# Second-order perturbation theory made rigorous with dressed annihilators: 6 electrons in 4 orbitals of sulfur trioxide with the three bonds at S each 24° out of plane

Sulfur trioxide (O₃S, SMILES O=S(=O)=O, with its heavy atoms numbered from the left), with the three bonds at S each 24° out of plane. Bond lengths in Å: O1–S, S–O3, S–O4 1.42. We keep 6 electrons in 4 localized RHF/6-31G* orbitals, and freeze the other 34. Filled in the mean field: 1 = π(O1–S), 2 = π(S–O3), 3 = π(S–O4). Empty: 4 = sp(O1) − sp(S) + sp(O3) + sp(O4).

H = Σ h_pq E_pq + ½ Σ (pq|rs) (E_pq E_rs − δ_qr E_ps), where E_pq = a†_p↑ a_q↑ + a†_p↓ a_q↓. It is defined by these rounded integrals, in units of 10 millihartree, with h_pq = h_qp and (pq|rs) = (qp|rs) = (rs|pq). Any others are zero.
h11 = −233, h22 = −233, h33 = −233, h44 = −183, h12 = −10, h13 = −10, h23 = −10
(11|11) = 60, (11|22) = 28, (11|33) = 28, (11|44) = 41, (22|22) = 60, (22|33) = 28, (22|44) = 40, (33|33) = 60, (33|44) = 41, (44|44) = 49
(12|12) = 1, (13|13) = 1, (14|14) = 5, (23|23) = 1, (24|24) = 5, (34|34) = 5
(11|12) = −1, (11|13) = −1, (11|14) = 8, (11|23) = 2, (11|24) = −3, (11|34) = −3, (22|12) = −1, (22|13) = 2, (22|14) = −3, (22|23) = −1, (22|24) = 8, (22|34) = −3, (33|12) = 2, (33|13) = −1, (33|14) = −3, (33|23) = −1, (33|24) = −3, (33|34) = 8, (44|12) = 1, (44|13) = 1, (44|23) = 1
(12|13) = 1, (12|14) = −1, (12|23) = 1, (12|24) = −1, (13|14) = −1, (13|23) = 1, (13|34) = −1, (23|24) = −1, (23|34) = −1

Proved bounds are rounded outwards, and the gaps between them come from the printed numbers. Means, estimates and other approximate numbers below are rounded one at a time, so a list of them can miss its exact total in the last digit, and one that shows as zero may just be small.

The aim is to bound the lowest energy E of 6 electrons from below. The plan, which follows Hastings, is to square operators that annihilate the ground state to first order in the repulsion. Write E12 for E_pq with p = 1 and q = 2, n1 = E11, T12 = E12 + E21, a1 = a_1↑ and |A|² = A†A.

## Normal order about the mean field

The mean-field determinant Φ = |2220⟩ has the energy −888, which is worked out below. Let i and j run over its filled orbitals and a and b over its empty ones, and count holes and excited electrons by x1 = 2 − n1, x2 = 2 − n2, x3 = 2 − n3 and x4 = n4. Then
H = −888 + F + V + V† + W,
where V = ½ Σ (ia|jb) E_ai E_bj excites two electrons:
V = 2.5 E41² + 2.5 E42² + 2.5 E43²
W is the rest of the repulsion, written with operators X_pq (p ≤ q) that give zero on Φ: the de-excitations E_ia, the T_ij and T_ab, and δn_p, which is n_p less its value in Φ. It is Σ (pq|rs) X_pq† X_rs, with a factor ½ on each term in which neither X is a de-excitation. That leaves a one-electron operator F. It is the Fock operator, measured from Φ,
63 x1 + 63 x2 + 63 x3 + 46 x4 − 9 T12 − 9 T13 − 2 T14 − 9 T23 − 2 T24 − 2 T34
less the self-repulsion that W gives to a single hole or excited electron, which is ½ Σ_k (ik|kj) or ½ Σ_c (ac|cb), summed over the orbitals on its own side:
F = 32 x1 + 32 x2 + 32 x3 + 21.5 x4 − 9.5 T12 − 9.5 T13 − 2 T14 − 9.5 T23 − 2 T24 − 2 T34

## A trial state

H is small enough to diagonalize numerically, so we use the ground state and its energy to choose a short trial state, allowing up to seven configurations and 26 determinants in all. For an upper bound, mix these configurations, where |22↑↓⟩ means a†_1↑ a†_1↓ a†_2↑ a†_2↓ a†_3↑ a†_4↓ acting on the vacuum, and so on:
φ1 = |2220⟩
φ2 = |2202⟩ + |0222⟩
φ3 = |22↑↓⟩ − |22↓↑⟩ + |↑22↓⟩ − |↓22↑⟩
φ4 = |2022⟩
φ5 = |2↑2↓⟩ − |2↓2↑⟩
The determinant |2220⟩ has the energy −2·233 − 2·233 − 2·233 + 60 + 60 + 60 + 4·28 + 4·28 + 4·28 − 2·1 − 2·1 − 2·1 = −888. By the Slater–Condon rules, the lower triangle of ⟨φi|H + 888|φj⟩ is
φ1: 0
φ2: 10, 348
φ3: −8, −36, 344
φ4: 5, 2, 4, 177
φ5: −4, 4, 32, −20, 158
Take ψ = 100 φ1 − 3 φ2 + 2 φ3 − 3 φ4 + 2 φ5. Then ⟨ψ|H + 888|ψ⟩ = −6199 and ⟨ψ|ψ⟩ = 10051, so E ≤ −888 − 6199/10051 ≤ −888.61.

For comparison, second-order perturbation theory lowers the energy by Σ (ia|jb)(2 (ia|jb) − (ib|ja))/(ε_a + ε_b − ε_i − ε_j). With the diagonal of the Fock matrix as ε, and one term for each set of orbitals, that is 25/218 + 25/218 + 25/218 ≈ 0.34. It is an estimate, and not a bound in either direction.

## Dropping the rest of the repulsion

W gives zero on Φ, so dropping it costs nothing at first order. But it has to be nonnegative, and the factor ½, or the rounding of the integrals, can spoil that. Add a little of some |X|², and pay for that out of F, using |E_ia|² ≤ x_i + x_a, δn_p² ≤ 2 x_p, and T_pq² ≤ 2 x_p + 2 x_q for two filled or two empty orbitals. Where W has some to spare, it can give to F instead, because an integer q has q² ≥ ±q. We tune these amounts numerically for the best bound, together with the weights of the squares in the next section.

Since the δn add up to zero, δn4 can be eliminated, and an exact Cholesky factorization of the coefficients then shows that
W + 1.6 δn1² + 1.6 δn3² + 0.2 T12² + 0.2 T13² + 2|E14|² + 0.2 T23² + 2.6|E24|² + 2|E34|² − 3 δn4² ≥ 0.
The terms after W are at most 6 x1 + 3.4 x2 + 6 x3 + 3.6 x4, which comes out of F.

## Dressing the annihilators

To first order the ground state is (1 − ½ Σ t_iajb E_ai E_bj) Φ, for some amplitudes t. To that order it is annihilated by a_a + θ_a and by a_i† + θ_i, where
θ_a = Σ t_iajb a_i E_bj (summed over i, j, b) and θ_i = −Σ t_iajb a_a† E_bj (summed over a, j, b).
Square each of these with a weight w_p, and add its partner w_p |θ_p†|², and the same for spin down. The squares contain w_p x_p, which comes out of F. Their cross terms add up to exactly V + V† if
t_iajb = (ia|jb)/(w_i + w_a + w_j + w_b).
What remains is the anticommutator w_p (θ†θ + θθ†), in which the partner has cancelled the terms with six fermion operators. To bound it, expand θ = Σ c_m m, where each m is a different product of three operators that create holes or excited electrons. Each m†m + mm† is at most 1. If m and m′ have no factor in common, m† anticommutes with m′. If they share one or two factors, their cross terms are at most ½ |c c′| or |c c′| times the number of holes and excited electrons in the spin orbitals that they don't share.

The constants add up to the second-order formula with w_a in place of ε_a and −w_i in place of ε_i, so the weights should be as large as F allows. Its coefficients of x, after paying for W, are (26, 28.6, 26, 17.9). There are as many holes as excited electrons, so a chemical potential can move any amount from one side to the other. Only the sums w_i + w_a matter, and the tightest limit is about w1 + w4 ≤ 43.9. It can be worth exceeding a limit, but then the leftover one-electron operator goes negative, and that is paid for below. To avoid that, some must also be kept back for the cross terms, and a term b T_pq between two filled or two empty orbitals needs the amounts kept back from them to have a product of about b² or more. We alternate between tuning and adjusting what is kept back for the cross terms, and stop after three adjustments. Tuning the weights numerically, together with the changes to W, gives
w1 = 17, w2 = 19, w3 = 17, w4 = 17
The second-order formula then gives 25/68 + 25/72 + 25/68 ≈ 1.08.
With Σ for the sum over the two spins, and rounding up,
θ1 = −(5/68) a4†E41
17 Σ (θ1†θ1 + θ1θ1†) ≤ 0.19
θ2 = −(5/72) a4†E42
19 Σ (θ2†θ2 + θ2θ2†) ≤ 0.19
θ3 = −(5/68) a4†E43
17 Σ (θ3†θ3 + θ3θ3†) ≤ 0.19
θ4 = (5/68) a1E41 + (5/72) a2E42 + (5/68) a3E43
17 Σ (θ4†θ4 + θ4θ4†) ≤ 0.54 + 0.18 x1 + 0.18 x2 + 0.18 x3

Subtracting all this leaves the one-electron operator
8.82 x1 + 9.42 x2 + 8.82 x3 + 0.9 x4 − 9.5 T12 − 9.5 T13 − 2 T14 − 9.5 T23 − 2 T24 − 2 T34
It is zero in Φ. Filling the lowest eigenvectors of its matrix, with their eigenvalues bounded in exact arithmetic, shows that it is never below −0.83. Hence
E ≥ −888 − 0.19 − 0.19 − 0.19 − 0.54 − 0.83 = −889.94

The lower bound is at most 1.33 below the upper bound. Evaluating each nonnegative part in ψ shows where that slack lies.

| part | slack |
| --- | --- |
| the squares of the dressed operators | 0.45 |
| their partners | 0.00 |
| the bounds on the anticommutators | 0.03 |
| the dropped W, and the bounds on the terms added to it | 0.35 |
| the leftover one-electron operator | 0.49 |
| rounding of the total and of the rows above | 0.01 |

We also tried keeping parts of |E14|², |E24|² and |E34|² back from W and dressing them too, but tuning showed that little or nothing is worth keeping, so we stay with the simpler proof. For such a try we roughly estimate each de-excitation's gain, and take up to four, in the order of their orbitals, from those whose estimates are over 8% of the largest.

## Result

So −889.94 ≤ E ≤ −888.61 is proved for this Hamiltonian. The window is 1.33 wide (about 13 millihartree), against the 0.61 by which the upper bound lies below the mean-field determinant. Diagonalizing in floating point gives E ≈ −888.63, which isn't part of the proof.

# The same method for 6 electrons in 4 orbitals of sulfur trioxide with the three bonds at S each 32° out of plane

Sulfur trioxide (O₃S, SMILES O=S(=O)=O, with its heavy atoms numbered from the left), with the three bonds at S each 32° out of plane. Bond lengths in Å: O1–S, S–O3, S–O4 1.42. We keep 6 electrons in 4 localized RHF/6-31G* orbitals, and freeze the other 34. Filled in the mean field: 1 = π(O1–S), 2 = π(S–O3), 3 = π(S–O4). Empty: 4 = sp(O1) − sp(S) + sp(O3) + sp(O4).

H = Σ h_pq E_pq + ½ Σ (pq|rs) (E_pq E_rs − δ_qr E_ps), where E_pq = a†_p↑ a_q↑ + a†_p↓ a_q↓. It is defined by these rounded integrals, in units of 10 millihartree, with h_pq = h_qp and (pq|rs) = (qp|rs) = (rs|pq). Any others are zero.
h11 = −238, h22 = −238, h33 = −238, h44 = −176, h12 = −12, h13 = 12, h14 = −2, h23 = 12, h24 = −2, h34 = 2
(11|11) = 58, (11|22) = 30, (11|33) = 30, (11|44) = 41, (22|22) = 58, (22|33) = 30, (22|44) = 41, (33|33) = 58, (33|44) = 41, (44|44) = 50
(12|12) = 1, (13|13) = 1, (14|14) = 4, (23|23) = 1, (24|24) = 4, (34|34) = 4
(11|12) = −1, (11|13) = 1, (11|14) = 7, (11|23) = −2, (11|24) = −2, (11|34) = 2, (22|12) = −1, (22|13) = −2, (22|14) = −2, (22|23) = 1, (22|24) = 7, (22|34) = 2, (33|12) = 2, (33|13) = 1, (33|14) = −2, (33|23) = 1, (33|24) = −2, (33|34) = −7, (44|12) = 1, (44|13) = −1, (44|23) = −1
(12|13) = −1, (12|14) = −1, (12|23) = −1, (12|24) = −1, (13|14) = 1, (13|23) = 1, (13|34) = −1, (23|24) = 1, (23|34) = −1

The aim is to bound the lowest energy E of 6 electrons from below.

## Normal order about the mean field

The mean-field determinant Φ = |2220⟩ has the energy −900, which is worked out below. Let i and j run over its filled orbitals and a and b over its empty ones, and count holes and excited electrons by x1 = 2 − n1, x2 = 2 − n2, x3 = 2 − n3 and x4 = n4. Then
H = −900 + F + V + V† + W,
where V = ½ Σ (ia|jb) E_ai E_bj excites two electrons:
V = 2 E41² + 2 E42² + 2 E43²
W is the rest of the repulsion, written with operators X_pq (p ≤ q) that give zero on Φ: the de-excitations E_ia, the T_ij and T_ab, and δn_p, which is n_p less its value in Φ. That leaves a one-electron operator F. It is the Fock operator, measured from Φ,
62 x1 + 62 x2 + 62 x3 + 58 x4 − 11 T12 + 11 T13 − T14 + 11 T23 − T24 + T34
less the self-repulsion that W gives to a single hole or excited electron, which is ½ Σ_k (ik|kj) or ½ Σ_c (ac|cb), summed over the orbitals on its own side:
F = 32 x1 + 32 x2 + 32 x3 + 33 x4 − 11.5 T12 + 11.5 T13 − T14 + 11.5 T23 − T24 + T34

## A trial state

H is small enough to diagonalize numerically, so we use the ground state and its energy to choose a short trial state, allowing up to seven configurations and 26 determinants in all. For an upper bound, mix these configurations, where |2220⟩ means a†_1↑ a†_1↓ a†_2↑ a†_2↓ a†_3↑ a†_3↓ acting on the vacuum, and so on:
φ1 = |2220⟩
φ2 = |2202⟩ + |2022⟩ + |0222⟩
The determinant |2220⟩ has the energy −2·238 − 2·238 − 2·238 + 58 + 58 + 58 + 4·30 + 4·30 + 4·30 − 2·1 − 2·1 − 2·1 = −900. By the Slater–Condon rules, the lower triangle of ⟨φi|H + 900|φj⟩ is
φ1: 0
φ2: 12, 582
Take ψ = 50 φ1 − φ2. Then ⟨ψ|H + 900|ψ⟩ = −618 and ⟨ψ|ψ⟩ = 2503, so E ≤ −900 − 618/2503 ≤ −900.24.

For comparison, second-order perturbation theory lowers the energy by Σ (ia|jb)(2 (ia|jb) − (ib|ja))/(ε_a + ε_b − ε_i − ε_j). With the diagonal of the Fock matrix as ε, and one term for each set of orbitals, that is 16/240 + 16/240 + 16/240 ≈ 0.20.

## Dropping the rest of the repulsion

W gives zero on Φ, so dropping it costs nothing at first order. But it has to be nonnegative, and the factor ½, or the rounding of the integrals, can spoil that. Add a little of some |X|², and pay for that out of F, using |E_ia|² ≤ x_i + x_a, δn_p² ≤ 2 x_p, and T_pq² ≤ 2 x_p + 2 x_q for two filled or two empty orbitals. Where W has some to spare, it can give to F instead, because an integer q has q² ≥ ±q.

Since the δn add up to zero, δn4 can be eliminated, and an exact Cholesky factorization of the coefficients then shows that
W + 0.2 T12² + 0.2 T13² + 1.9|E14|² + 0.2 T23² + 1.9|E24|² + 1.9|E34|² − 3 δn4² ≥ 0.
The terms after W are at most 2.7 x1 + 2.7 x2 + 2.7 x3 + 2.7 x4, which comes out of F.

## Dressing the annihilators

The constants add up to the second-order formula with w_a in place of ε_a and −w_i in place of ε_i, so the weights should be as large as F allows. Its coefficients of x, after paying for W, are (29.3, 29.3, 29.3, 30.3). Only the sums w_i + w_a matter, and the tightest limit is about w1 + w4 ≤ 59.6. It can be worth exceeding a limit, but then the leftover one-electron operator goes negative, and that is paid for below. Tuning the weights numerically, together with the changes to W, gives
w1 = 24, w2 = 24, w3 = 24, w4 = 24
The second-order formula then gives 16/96 + 16/96 + 16/96 ≈ 0.50.
With Σ for the sum over the two spins, and rounding up,
θ1 = −(4/96) a4†E41
24 Σ (θ1†θ1 + θ1θ1†) ≤ 0.09
θ2 = −(4/96) a4†E42
24 Σ (θ2†θ2 + θ2θ2†) ≤ 0.09
θ3 = −(4/96) a4†E43
24 Σ (θ3†θ3 + θ3θ3†) ≤ 0.09
θ4 = (4/96) a1E41 + (4/96) a2E42 + (4/96) a3E43
24 Σ (θ4†θ4 + θ4θ4†) ≤ 0.25 + 0.09 x1 + 0.09 x2 + 0.09 x3

Subtracting all this leaves the one-electron operator
5.21 x1 + 5.21 x2 + 5.21 x3 + 6.3 x4 − 11.5 T12 + 11.5 T13 − T14 + 11.5 T23 − T24 + T34
It is zero in Φ. Filling the lowest eigenvectors of its matrix, with their eigenvalues bounded in exact arithmetic, shows that it is never below −0.18. Hence
E ≥ −900 − 0.09 − 0.09 − 0.09 − 0.25 − 0.18 = −900.7

The lower bound is at most 0.46 below the upper bound.

| part | slack |
| --- | --- |
| the squares of the dressed operators | 0.14 |
| their partners | 0.00 |
| the bounds on the anticommutators | 0.02 |
| the dropped W, and the bounds on the terms added to it | 0.09 |
| the leftover one-electron operator | 0.21 |

We also tried keeping parts of |E14|², |E24|² and |E34|² back from W and dressing them too, but tuning showed that little or nothing is worth keeping, so we stay with the simpler proof.

## Result

So −900.70 ≤ E ≤ −900.24 is proved for this Hamiltonian. The window is 0.46 wide (about 4.6 millihartree), against the 0.24 by which the upper bound lies below the mean-field determinant. Diagonalizing in floating point gives E ≈ −900.29, which isn't part of the proof.

# The same method for one C–C σ and one π bond of silylacetylene

Silylacetylene (C₂H₄Si, SMILES C#C[SiH3], with its heavy atoms numbered from the left). Bond lengths in Å: C1–C2 1.20. We keep 4 electrons in 4 localized RHF/cc-pVDZ orbitals, and freeze the other 26. Filled in the mean field: 1 = σ(C1–C2), 2 = π(C1–C2). Empty: 3 = π*(C1–C2), 4 = σ*(C1–C2).

H = Σ h_pq E_pq + ½ Σ (pq|rs) (E_pq E_rs − δ_qr E_ps), where E_pq = a†_p↑ a_q↑ + a†_p↓ a_q↓. It is defined by these rounded integrals, in millihartree, with h_pq = h_qp and (pq|rs) = (qp|rs) = (rs|pq). Any others are zero.
h11 = −2766, h22 = −1868, h33 = −1551, h44 = −1102, h14 = 2, h23 = 7
(11|11) = 759, (11|22) = 536, (11|33) = 538, (11|44) = 723, (22|22) = 469, (22|33) = 481, (22|44) = 535, (33|33) = 522, (33|44) = 564, (44|44) = 741
(12|12) = 82, (13|13) = 31, (14|14) = 134, (23|23) = 134, (24|24) = 33, (34|34) = 50
(11|23) = −2, (22|14) = −1, (22|23) = −4, (33|23) = −2, (44|14) = −3, (44|23) = −5
(12|24) = −1, (12|34) = 58, (13|24) = 31, (13|34) = −1, (14|23) = 101, (24|34) = −1

The aim is to bound the lowest energy E of 4 electrons from below.

## Normal order about the mean field

The mean-field determinant Φ = |2200⟩ has the energy −6060, which is worked out below. Let i and j run over its filled orbitals and a and b over its empty ones, and count holes and excited electrons by x1 = 2 − n1, x2 = 2 − n2, x3 = n3 and x4 = n4. Then
H = −6060 + F + V + V† + W,
where V = ½ Σ (ia|jb) E_ai E_bj excites two electrons:
V = 15.5 E31² + 31 E31E42 + 67 E41² + 101 E41E32 + 67 E32² + 16.5 E42²
W is the rest of the repulsion, written with operators X_pq (p ≤ q) that give zero on Φ: the de-excitations E_ia, the T_ij and T_ab, and δn_p, which is n_p less its value in Φ. That leaves a one-electron operator F. It is the Fock operator, measured from Φ,
1017 x1 + 409 x2 + 322 x3 + 1247 x4 + T14 − T23
less the self-repulsion that W gives to a single hole or excited electron, which is ½ Σ_k (ik|kj) or ½ Σ_c (ac|cb), summed over the orbitals on its own side:
F = 596.5 x1 + 133.5 x2 + 36 x3 + 851.5 x4 + T14 − T23

## A trial state

H is small enough to diagonalize numerically, so we use the ground state and its energy to choose a short trial state, allowing up to seven configurations and 26 determinants in all. For an upper bound, mix these configurations, where |2200⟩ means a†_1↑ a†_1↓ a†_2↑ a†_2↓ acting on the vacuum, and so on:
φ1 = |2200⟩
φ2 = |2020⟩
φ3 = |↑↑↓↓⟩ − 2|↑↓↑↓⟩ + |↑↓↓↑⟩ + |↓↑↑↓⟩ − 2|↓↑↓↑⟩ + |↓↓↑↑⟩
φ4 = |0202⟩
φ5 = |2002⟩
φ6 = |0022⟩
The determinant |2200⟩ has the energy −2·2766 − 2·1868 + 759 + 469 + 4·536 − 2·82 = −6060. By the Slater–Condon rules, the lower triangle of ⟨φi|H + 6060|φj⟩ is
φ1: 0
φ2: 134, 797
φ3: 606, 258, 27432
φ4: 134, 0, 258, 3404
φ5: 33, 50, −348, 82, 2448
φ6: 0, 134, 606, 134, 31, 4173
Take ψ = 100 φ1 − 15 φ2 − 2 φ3 − 4 φ4 − φ5 + φ6. Then ⟨ψ|H + 6060|ψ⟩ = −395268 and ⟨ψ|ψ⟩ = 10291, so E ≤ −6060 − 395268/10291 ≤ −6098.4.

For comparison, second-order perturbation theory lowers the energy by Σ (ia|jb)(2 (ia|jb) − (ib|ja))/(ε_a + ε_b − ε_i − ε_j). With the diagonal of the Fock matrix as ε, and one term for each set of orbitals, that is 961/2678 + 32124/2995 + 17956/4528 + 17956/1462 + 1089/3312 ≈ 27.7.

## Dropping the rest of the repulsion

W gives zero on Φ, so dropping it costs nothing at first order. But it has to be nonnegative, and the factor ½, or the rounding of the integrals, can spoil that. Here W is nonnegative already, but we can still trade terms between it and F. We may add a little of some |X|², and pay for that out of F, using |E_ia|² ≤ x_i + x_a, δn_p² ≤ 2 x_p, and T_pq² ≤ 2 x_p + 2 x_q for two filled or two empty orbitals. Where W has some to spare, it can give to F instead, because an integer q has q² ≥ ±q.

Since the δn add up to zero, δn4 can be eliminated, and an exact Cholesky factorization of the coefficients then shows that
W + δn1² + 19 δn4² − 10 δn3² ≥ 0.
The terms after W are at most 2 x1 − 10 x3 + 38 x4, which comes out of F.

## Dressing the annihilators

The constants add up to the second-order formula with w_a in place of ε_a and −w_i in place of ε_i, so the weights should be as large as F allows. Its coefficients of x, after paying for W, are (594.5, 133.5, 46, 813.5). Only the sums w_i + w_a matter, and the tightest limit is about w2 + w3 ≤ 179.5. It can be worth exceeding a limit, but then the leftover one-electron operator goes negative, and that is paid for below. Tuning the weights numerically, together with the changes to W, gives
w1 = 536, w2 = 70, w3 = 70, w4 = 830
The second-order formula then gives 961/1212 + 32124/1506 + 17956/2732 + 17956/280 + 1089/1800 ≈ 93.4.
With Σ for the sum over the two spins, and rounding up,
θ1 = −(31/1212) a3†E31 − (31/1506) a3†E42 − (134/2732) a4†E41 − (101/1506) a4†E32
536 Σ (θ1†θ1 + θ1θ1†) ≤ 10.9 + 2.7 x1 + 4.9 x2 + 5.8 x3 + 4.7 x4
θ2 = −(101/1506) a3†E41 − (134/280) a3†E32 − (31/1506) a4†E31 − (33/1800) a4†E42
70 Σ (θ2†θ2 + θ2θ2†) ≤ 33.2 + 2.7 x1 + 2.4 x2 + 3.2 x3 + 3.3 x4
θ3 = (31/1212) a1E31 + (31/1506) a1E42 + (101/1506) a2E41 + (134/280) a2E32
70 Σ (θ3†θ3 + θ3θ3†) ≤ 33.2 + 3.6 x1 + 3.4 x2 + 2.4 x3 + 2.7 x4
θ4 = (134/2732) a1E41 + (101/1506) a1E32 + (31/1506) a2E31 + (33/1800) a2E42
830 Σ (θ4†θ4 + θ4θ4†) ≤ 16.4 + 6.5 x1 + 8.3 x2 + 7.2 x3 + 3.8 x4

Subtracting all this leaves the one-electron operator
43 x1 + 44.5 x2 − 42.6 x3 − 31 x4 + T14 − T23
It is zero in Φ. Filling the lowest eigenvectors of its matrix, with their eigenvalues bounded in exact arithmetic, shows that it is never below −1.1. Hence
E ≥ −6060 − 10.9 − 33.2 − 33.2 − 16.4 − 1.1 = −6154.8

The lower bound is at most 56.4 below the upper bound.

| part | slack |
| --- | --- |
| the squares of the dressed operators | 34.7 |
| their partners | 1.7 |
| the bounds on the anticommutators | 2.8 |
| the dropped W, and the bounds on the terms added to it | 15.9 |
| the leftover one-electron operator | 1.3 |

## Dressing the de-excitations too

The squares would vanish on the ground state, to first order, if their amplitudes were right. But moving the pair from 2 to 3 has t ≈ 0.48, against 0.15 in ψ, because its denominator is too small. The dropped W contains (ia|ia) |E_ia|², which repels the state in which both electrons have moved from i to a. So keep a part k |E_ia|² back from W, and dress it as well. Between the occupations (2, 0) and (0, 2) of i and a, |E_ia|² + t (E_ai² + E_ia²) + 2t² is at least the square 2 (t, 1)ᵀ(t, 1), and elsewhere it is nonnegative. That adds 2k to the denominator D = 2 w_i + 2 w_a of this one amplitude. If all of K = (ia|ia) could be kept, the gain would be K²/D − K²/(D + 2K).

| i → a | K | D | estimated gain |
| --- | --- | --- | --- |
| 1 → 3 | 31 | 1212 | 0.0 |
| 1 → 4 | 134 | 2732 | 0.6 |
| 2 → 3 | 134 | 280 | 31.4 |
| 2 → 4 | 33 | 1800 | 0.0 |

But the more is kept, the more it costs to keep the rest of W nonnegative. In this step we consider only the de-excitations whose estimated gains are over 8% of the largest, and at most the first four of those. Try it for 2 → 3. Tuning everything again gives k = 80 for 2 → 3.

Since the δn add up to zero, δn4 can be eliminated, and an exact Cholesky factorization of the coefficients then shows that
W − 80|E23|² + 5 δn4² + 64|E14|² − δn2² − 4 δn3² ≥ 0.
Apart from those kept back, the terms after W are at most 64 x1 − x2 − 4 x3 + 74 x4, which comes out of F.

The weights from the same tuning are
w1 = 472, w2 = 67, w3 = 67, w4 = 799
for which the second-order formula gives 961/1078 + 32124/1405 + 17956/2542 + 17956/428 + 1089/1732 ≈ 73.4.
With the new denominators in the θ,
472 Σ (θ1†θ1 + θ1θ1†) ≤ 11.1 + 2.8 x1 + 5 x2 + 6 x3 + 4.8 x4
67 Σ (θ2†θ2 + θ2θ2†) ≤ 14.3 + 2 x1 + 1.6 x2 + 2.2 x3 + 2.4 x4
67 Σ (θ3†θ3 + θ3θ3†) ≤ 14.4 + 2.6 x1 + 2.5 x2 + 1.7 x3 + 2 x4
799 Σ (θ4†θ4 + θ4θ4†) ≤ 18.1 + 7.1 x1 + 9.1 x2 + 7.9 x3 + 4.2 x4
80 (|E23|² + (134/428)(E32² + E23²)) ≥ −15.7

Subtracting all this leaves the one-electron operator
46 x1 + 49.3 x2 − 44.8 x3 − 34.9 x4 + T14 − T23
It is zero in Φ. Filling the lowest eigenvectors of its matrix, with their eigenvalues bounded in exact arithmetic, shows that it is never below −0.7. Hence
E ≥ −6060 − 11.1 − 14.3 − 14.4 − 18.1 − 15.7 − 0.7 = −6134.3

The lower bound is at most 35.9 below the upper bound.

| part | slack |
| --- | --- |
| the squares of the dressed operators | 13.6 |
| their partners | 0.8 |
| the bounds on the anticommutators | 2.5 |
| the dressed E23 | 5.1 |
| the dropped W, and the bounds on the terms added to it | 12.8 |
| the leftover one-electron operator | 1.0 |
| rounding of the total and of the rows above | 0.1 |

## Result

So −6134.3 ≤ E ≤ −6098.4 is proved for this Hamiltonian. The window is 35.9 millihartree wide, against the 38.4 by which the upper bound lies below the mean-field determinant. Diagonalizing in floating point gives E ≈ −6098.8, which isn't part of the proof.